Ternary alloy on the hexagonal lattice of chains: how to share the energy among clusters

The infinite hexagonal lattice of chains consists of the integer points (x, y, z), with metric R² = 3x² + 3xy + 3y² + 2z². Each site holds an atom X, Y or Z. An X or Y has the energy −μ, and a pair of them has V, labelled by its symmetry class and species. Z has no energy.

class | R² | example | pairs per site
1 | 2 | (0,0,0) to (0,0,1) | 1
2 | 3 | (0,0,0) to (1,0,0) | 3

Bound the ground-state energy per site, E₀, for (V₁_XX, V₁_YY, V₁_XY, V₂_XX, V₂_YY, V₂_XY, μ_X, μ_Y) = (4, 2, 2, 1, 3, −1, 1, 3), (5, 4, 4, 1, 1, −1, 9, 5) and (−6, 5, 1, 3, 3, 2, 3, 11).

With θ and P the fractions of sites and of ordered pairs that hold those species, the energy per site is E = V₁_XX P₁_XX + V₁_YY P₁_YY + 2V₁_XY P₁_XY + 3V₂_XX P₂_XX + 3V₂_YY P₂_YY + 6V₂_XY P₂_XY − μ_X θ_X − μ_Y θ_Y. If a cluster's energy ε averages to E over its symmetry images, then E₀ ≥ min ε. Equal shares divide each coefficient by the number of such terms in the cluster. Optimized shares, from a linear program, move weight between terms that are congruent under the lattice's symmetries. Consistent marginals also allow differences of congruent products that are not in H, which average to zero too. Every bound is checked exactly on all states. The clusters need not be nested, and a site's letter also stands for its value.

sites | cluster | terms in θ_X, θ_Y, P₁_XX, P₁_YY, P₁_XY, P₂_XX, P₂_YY, P₂_XY | states up to symmetry
4 | a (0,0,0), b (1,0,0), c (0,0,1), d (1,0,1) | 4, 4, 2, 2, 4, 2, 2, 4 | 27
6 | a (0,0,0), b (1,0,0), c (0,1,0), d (0,0,1), e (1,0,1), f (0,1,1) | 6, 6, 3, 3, 6, 6, 6, 12 | 92
8 | a (0,0,0), b (1,0,0), c (0,1,0), d (1,1,0), e (0,0,1), f (1,0,1), g (0,1,1), k (1,1,1) | 8, 8, 4, 4, 8, 10, 10, 20 | 1053

The 4-site cluster can be checked by hand. The table below lists its states up to symmetry, with their sums of the terms in θ_X, θ_Y, P₁_XX, P₁_YY, P₁_XY, P₂_XX, P₂_YY, P₂_XY, and their energies.
For (4, 2, 2, 1, 3, −1, 1, 3), equal shares for (θ_X, θ_Y, P₁_XX, P₁_YY, P₁_XY, P₂_XX, P₂_YY, P₂_XY) are (−1/4, −3/4, 2, 1, 1, 3/2, 9/2, −3/2), which gives ε₁ ≥ −3.
For (5, 4, 4, 1, 1, −1, 9, 5), equal shares are (−9/4, −5/4, 5/2, 2, 2, 3/2, 3/2, −3/2), which gives ε₂ ≥ −6.
For (−6, 5, 1, 3, 3, 2, 3, 11), equal shares are (−3/4, −11/4, −3, 5/2, 1/2, 9/2, 9/2, 3), which gives ε₃ ≥ −11/2.

abcd | sums of its terms | 4ε₁ | 4ε₂ | 4ε₃
ZZZZ | 0, 0, 0, 0, 0, 0, 0, 0 | 0 | 0 | 0
ZZZX | 1, 0, 0, 0, 0, 0, 0, 0 | −1 | −9 | −3
ZZZY | 0, 1, 0, 0, 0, 0, 0, 0 | −3 | −5 | −11
ZZXX | 2, 0, 0, 0, 0, 1, 0, 0 | 4 | −12 | 12
ZZXY | 1, 1, 0, 0, 0, 0, 0, 1 | −10 | −20 | −2
ZZYY | 0, 2, 0, 0, 0, 0, 1, 0 | 12 | −4 | −4
ZXZX | 2, 0, 1, 0, 0, 0, 0, 0 | 6 | −8 | −18
ZXZY | 1, 1, 0, 0, 1, 0, 0, 0 | 0 | −6 | −12
ZXXZ | 2, 0, 0, 0, 0, 0, 0, 0 | −2 | −18 | −6
ZXXX | 3, 0, 1, 0, 0, 1, 0, 0 | 11 | −11 | −3
ZXXY | 2, 1, 0, 0, 1, 0, 0, 1 | −7 | −21 | −3
ZXYZ | 1, 1, 0, 0, 0, 0, 0, 0 | −4 | −14 | −14
ZXYX | 2, 1, 1, 0, 0, 0, 0, 1 | −3 | −19 | −17
ZXYY | 1, 2, 0, 0, 1, 0, 1, 0 | 15 | −5 | −5
ZYZY | 0, 2, 0, 1, 0, 0, 0, 0 | −2 | −2 | −12
ZYXX | 2, 1, 0, 0, 1, 1, 0, 0 | 5 | −9 | 3
ZYXY | 1, 2, 0, 1, 0, 0, 0, 1 | −9 | −17 | −3
ZYYZ | 0, 2, 0, 0, 0, 0, 0, 0 | −6 | −10 | −22
ZYYX | 1, 2, 0, 0, 1, 0, 0, 1 | −9 | −17 | −11
ZYYY | 0, 3, 0, 1, 0, 0, 1, 0 | 13 | −1 | −5
XXXX | 4, 0, 2, 0, 0, 2, 0, 0 | 24 | −4 | 0
XXXY | 3, 1, 1, 0, 1, 1, 0, 1 | 6 | −14 | 0
XXYY | 2, 2, 0, 0, 2, 1, 1, 0 | 24 | 0 | 12
XYXY | 2, 2, 1, 1, 0, 0, 0, 2 | −8 | −22 | −6
XYYX | 2, 2, 0, 0, 2, 0, 0, 2 | −12 | −24 | 0
XYYY | 1, 3, 0, 1, 1, 0, 1, 1 | 10 | −8 | 6
YYYY | 0, 4, 0, 2, 0, 0, 2, 0 | 32 | 8 | 12

For (4, 2, 2, 1, 3, −1, 1, 3), take species Y where x − y − z ≡ 0 mod 3; species X for 2; otherwise species Z (3-site cell). Its moments (θ_X, θ_Y, P₁_XX, P₁_YY, P₁_XY, P₂_XX, P₂_YY, P₂_XY) are (1/3, 1/3, 0, 0, 1/6, 0, 0, 1/6), so E₀ ≤ −5/3. The table gives a lowest state of each cluster under equal shares, and its lower bounds. Gaps, in brackets, are relative to the ordering energy (a uniformly random configuration’s energy minus this one’s), 4/9 + 5/3 = 19/9. Consistent marginals gain nothing over optimized shares on these clusters. An entry “same” repeats the bound to its left.

sites | lowest state | equal | optimized
4 | XYYX | −3 (63%) | same
6 | ZZYXYZ | −5/3 | same
8 | YZXYYXZY | −39/20 (13%) | −5/3

So E₀ = −5/3. On 8 sites equal shares pick YZXYYXZY, which, averaged over the cluster's symmetries, gives ⟨bʸcˣ⟩ = 0 but ⟨aʸbˣ⟩ = 1/2 (aˣ is 1 if a holds X, and otherwise 0), although these are congruent.

For (5, 4, 4, 1, 1, −1, 9, 5), take species Y where 2x − 2y + 3z ≡ 0 mod 6; species Z for 1, 5; otherwise species X (6-site cell). Its moments are (1/2, 1/6, 0, 0, 1/6, 1/6, 0, 1/6), so E₀ ≤ −9/2. Gaps, in brackets, are relative to the ordering energy, −25/9 + 9/2 = 31/18. Consistent marginals gain nothing over optimized shares on these clusters.

sites | lowest state | equal | optimized
4 | XYYX | −6 (87%) | same
6 | ZZXXXY | −9/2 | same
8 | XZYXYXXY | −39/8 (22%) | −9/2

So E₀ = −9/2. On 8 sites equal shares pick XZYXYXXY, which gives ⟨bˣcˣ⟩ = 1/2 but ⟨aˣbˣ⟩ = 0.

For (−6, 5, 1, 3, 3, 2, 3, 11), take species Y where 2x − 2y + 3z ≡ 0, 1 mod 6; species X for 2, 5; otherwise species Z (6-site cell). Its moments are (1/3, 1/3, 1/3, 0, 0, 0, 0, 1/6), so E₀ ≤ −14/3. Gaps, in brackets, are relative to the ordering energy, −11/9 + 14/3 = 31/9. Consistent marginals gain nothing over optimized shares on these clusters.

sites | lowest state | equal | optimized
4 | ZYYZ | −11/2 (24%) | same
6 | ZXYYXZ | −14/3 | same
8 | XZYXXYZX | −97/20 (5.3%) | −14/3

So E₀ = −14/3. On 8 sites equal shares pick XZYXXYZX, which gives ⟨bˣ⟩ = 0 but ⟨aˣ⟩ = 1.

The linear programs for the two largest clusters took 0.05 s on 6 sites and 0.6 s on 8 sites.